Ising model on the ABC-stacked triangular lattice, with J₁, J₂, J₃ and Y

The infinite ABC-stacked triangular lattice consists of the integer points (x, y, z) with x − y ≡ z mod 3, with metric R² = x² + xy + y² + 4z². Each site has a spin σ = ±1, and H = Σ J σᵢσⱼ + Σ Y σᵢσⱼσₖσₗ, counting each pair once, with couplings labelled by symmetry class. Y acts on every image of the tetrahedron (2,−1,0), (0,0,0), (1,1,0), (1,0,1) (2 per site).

class | R² | example | pairs per site
1 | 3 | (0,0,0) to (1,1,0) | 3
2 | 5 | (0,0,0) to (1,0,1) | 3
3 | 8 | (0,0,0) to (0,2,1) | 3

Bound the ground-state energy per site, E₀, for (J₁, J₂, J₃, Y) = (4, 1, −2, 2), (8, 1, 1, −1), (4, 1, 3, −1) and (3, 1, −1, −1).

With spatial averages C = ⟨σᵢσⱼ⟩ and U = ⟨σᵢσⱼσₖσₗ⟩, the energy per site is E = 3J₁C₁ + 3J₂C₂ + 3J₃C₃ + 2YU. An inequality that holds in every state of a small cluster can be averaged over all the cluster's symmetry images. That makes it a linear constraint on these moments in any configuration, periodic or not. Below, a, b, c, … are the values on a cluster's sites, in order, and brackets give the classes of their pairs. Each step adds a constraint that the last optimum violates, and minimizes E again. The steps were picked from a wider search, with the final certificate known.

For (4, 1, −2, 2), E = 12C₁ + 3C₂ − 6C₃ + 4U. Term by term, E ≥ −25 at the moments (C₁, C₂, C₃, U) = (−1, −1, 1, −1).
On the equilateral triangle a (2,−1,0), b (0,0,0), c (1,1,0) [all pairs in class 1], ⟨(a+b+c)²⟩ = 3 + 6C₁ ≥ 1, as the sum is odd, so L₁ = 1 + 3C₁ ≥ 0. It was −2 at the last optimum; now linear programming gives E ≥ −17 at (−1/3, −1, 1, −1).
On the triangle a (0,0,0), b (1,1,0), c (1,0,1) [ab in class 1; ac, bc in 2], (a+b+c)² ≥ 1 gives L₂ = 1 + C₁ + 2C₂ ≥ 0. It was −4/3; now E ≥ −15 at (−1/3, −1/3, 1, −1).
On the tetrahedron a (2,−1,0), b (0,0,0), c (1,1,0), d (1,0,1) [ab, ac, bc in 1; ad, bd, cd in 2; abcd in U], ⟨(1−a)(1−b)(1−c)(1−d) + (1+a)(1+b)(1+c)(1+d)⟩ = 2 + 6C₁ + 6C₂ + 2U, so L₃ = 1 + 3C₁ + 3C₂ + U ≥ 0. It was −2; now E ≥ −13 at (−1/3, 1/3, 1, −1).
On (0,0,0), (1,1,0), (0,2,1) [ab in 1; bc in 2; ac in 3], (a+b−c)² ≥ 1 gives L₄ = 1 + C₁ − C₂ − C₃ ≥ 0. It was −2/3; now E ≥ −10 at (0, 0, 1, −1).
The certificate is E + 10 = (5/2)L₃ + (9/2)L₄ + (3/2)(1 − C₃) + (3/2)(1 + U), in which no term is negative. From above, a search of periodic cells suggests σ = +1 only at (0,0,0), with periods (2,0,−1), (2,−2,1), (0,2,1) (4-site cell). Per cell 6 of 12, 6 of 12 and 0 of 12 pairs are antiparallel, which matches the optimum, so E₀ = −10.
Relative to the ordering energy (a uniformly random configuration’s energy minus this one’s), 10, the gap went 150%, 70%, 50%, 30%, 0, and dropping one constraint reopens it to 50% (L₃) or 30% (L₄). For general couplings the multipliers are (J₁ + J₂)/2 on L₃, (3J₁ − 3J₂)/2 on L₄, (3J₂ − 3J₁ − 6J₃)/2 on (1 − C₃) and (4Y − J₁ − J₂)/2 on (1 + U). Varying Y alone, the proof holds for Y ≥ 5/4. Below 5/4 the structure is beaten by σ = −1 only where y ≡ 0 mod 2 (2-site cell), with moments (−1/3, −1/3, 1, 1).

For (8, 1, 1, −1), E = 24C₁ + 3C₂ + 3C₃ − 2U. With L₁ to L₄, E ≥ −14 at (−1/3, −1/3, −1, 1).
On the sites of L₄, (a+b+c)² ≥ 1 gives L₅ = 1 + C₁ + C₂ + C₃ ≥ 0. It was −2/3; now E ≥ −12 at (−1/3, −1/3, −1/3, 1).
On a (0,0,0), b (1,1,0), c (−1,2,0), d (1,0,1), e (0,2,1) [ab, ac, bc, de in 1; ad, bd, be, ce in 2; ae, cd in 3], ⟨(a+b+c+d+e)²⟩ = 5 + 8C₁ + 8C₂ + 4C₃ ≥ 1, so L₆ = 1 + 2C₁ + 2C₂ + C₃ ≥ 0. It was −2/3, but (−1/3, 1/3, −1, 1) still reaches −12.
On the sites of L₃, ⟨(1−a)(1−b)(1−c)(1+d) + (1+a)(1+b)(1+c)(1−d)⟩ = 2 + 6C₁ − 6C₂ − 2U, so L₇ = 1 + 3C₁ − 3C₂ − U ≥ 0. It was −2; now E ≥ −10 at (−1/3, −1/3, 1/3, 1).
The certificate is E + 10 = 5L₁ + 3L₆ + L₇ + (1 − U). Take σ = −1 only where y + 2z ≡ 0, 1 mod 4 (4-site cell). Per cell 8 of 12, 8 of 12 and 4 of 12 pairs are antiparallel, which matches the optimum, so E₀ = −10.
Relative to the ordering energy, 10, the gap went 40%, 20%, 20%, 0, and dropping one constraint reopens it to 20% (L₆) or 20% (L₇). Dropping just L₁ costs nothing. The simpler choice of σ = −1 only where x + z ≡ 0 mod 2 (2-site cell) has moments (−1/3, 1/3, −1, −1), so the certificate's nonzero term is 1 − U = 2, and it lies 2 above the lower bound.

For (4, 1, 3, −1), E = 12C₁ + 3C₂ + 9C₃ − 2U. With L₁ to L₇, E ≥ −11 at (0, 0, −1, 1).
The certificate is E + 11 = (15/4)L₆ + (3/2)L₇ + (21/4)(1 + C₃) + (1/2)(1 − U). Take σ = −1 only at (0,0,0), (3,0,0), (0,1,2), (1,1,3), with periods (4,−2,0), (2,2,0), (2,0,2) (8-site cell). Per cell 12 of 24, 12 of 24 and 24 of 24 pairs are antiparallel, which matches the optimum, so E₀ = −11.
Relative to the ordering energy, 11, dropping one constraint reopens the gap to 27% (L₇). Dropping just L₆ costs nothing. As C₁ = (1/4)L₆ + (1/6)L₇ − (1/4)(1 + C₃) − (1/6)(1 − U), any configuration within ε of E₀ has −(1/3)ε ≤ C₁ ≤ (1/9)ε.

For (3, 1, −1, −1), E = 9C₁ + 3C₂ − 3C₃ − 2U. With L₁ to L₇, E ≥ −9 at (−1/3, −1/3, 1, 1).
The certificate is E + 9 = (5/2)L₁ + (3/2)L₂ + 3(1 − C₃) + 2(1 − U). Take σ = −1 only where y ≡ 0 mod 2 (2-site cell). Per cell 4 of 6, 4 of 6 and 0 of 6 pairs are antiparallel, which matches the optimum, so E₀ = −9.
For general couplings the multipliers are (2J₁ − J₂)/2 on L₁, 3J₂/2 on L₂, −3J₃ on (1 − C₃) and −2Y on (1 − U). Varying Y alone, the proof holds for Y ≤ 0.

The searches whose results were kept took 0.04 s, with candidate clusters and inequalities already listed.